The spin of five strongly repelling electrons on a seven-site cluster with 10 bonds

The seven sites have one orbital each, and the 10 bonds are 1–2–3–4–5–6, 1–3, 1–7, 3–6, 3–7 and 4–6. The Hamiltonian is H = −t Σ hᵢⱼ + U Σ nᵢ↑nᵢ↓, where hᵢⱼ = Σσ (c†ᵢσ cⱼσ + h.c.) hops along a bond. Here t = 1, so energies are in units of t.

This finite Hubbard model holds five electrons, and E(S) is its lowest energy with total spin S. Which spin does the ground state have at large U, and from which U on can that be proved?

Each U that suffices for the proof is rounded up, as are bounds marked ≤. Ratios come from the printed numbers.

The one-electron levels are −3.1071, −1.7877, 0, 0.5262, 1, 1.3686 and 2. The fully polarized state fills the lowest five, for an energy of −3.3686 at any U. Let T be the hopping, P project on states with no doubly occupied site, and Q = 1 − P. At U = ∞ only PTP is left.

S | multiplets in P | in Q | lowest of T | lowest of PTP
1/2 | 105 | 385 | −9.7896 | −4.6614
3/2 | 84 | 140 | −7.4757 | −4.1003
5/2 | 21 | 0 | −3.3686 | −3.3686

The doublet wins at U = ∞, and since that state feels no repulsion, its energy E* ≈ −4.6614 is an upper bound at every U. For another spin, let γ be the height of PTP above E*, and κ the depth of T below E*, so that Q(H − E*)Q ≥ U − κ. With B = QTP, the Schur complement shows that this spin lies above E* once U > κ + ‖B(PTP − E*)⁻¹B†‖, and more crudely once U > κ + ‖B‖²/γ. For S = 3/2 the crude value is about 2.8143 + 14.69/0.5611. Keeping all of QHQ gives the exact U at which the spin passes E*. Each value is rounded up and verified (0.05 s in all), and covers every larger U. S = 5/2 has no states in Q, and stays above E*.

S | κ | γ | ‖B‖² | U that suffices: crude | with the resolvent | with all of QHQ
3/2 | 2.8143 | 0.5611 | 14.69 | 29.0 | 25.6 | 20.6

So the ground state is a doublet for every U ≥ 20.6. The crude test asks for 1.41 times that, and the resolvent for 1.24 times. The doublet's own energy is lower at finite U, and an upper bound found at one U holds for all smaller U. Using it in place of E* extends the proof a step at a time.

from U | E(1/2) ≤ | first other spin to reach it | proved down to U
20.6 | −5.5675 | 3/2 | 6.31
6.31 | −6.9481 | 3/2 | 1.11
1.11 | −8.9982 | none | 0

Together these prove S = 1/2 for all U ≥ 0. Uncertified values of E(S) − E*, for the spins that depend on U, are:

U | S = 1/2 | S = 3/2
1 | −4.408 | −2.332
2 | −3.818 | −1.935
5 | −2.625 | −1.132
10 | −1.657 | −0.488
20 | −0.930 | −0.015
50 | −0.396 | 0.321
100 | −0.202 | 0.440

Other electron numbers N < 7 go the same way. Near ties at U = ∞ are left undecided.

N | E* | other S | κ | γ | ‖B‖² | U with the resolvent | with all of QHQ
2 | −5.1156 (S = 0) | 1 | −0.2208 | 0.2208 | 0.00 | 0 | 0
3 | −5.8242 (S = 1/2) | 3/2 | −0.9294 | 0.9294 | 0.00 | 0 | 0
4 | −5.8392 (S = 0) | 1 | 2.1627 | 0.4504 | 14.73 | 28.2 | 22.8
4 | the same | 2 | −1.4706 | 1.4706 | 0.00 | 0 | 0
6 | −2.831 (S = 0 or 1, within 0.01) | – | – | – | – | – | –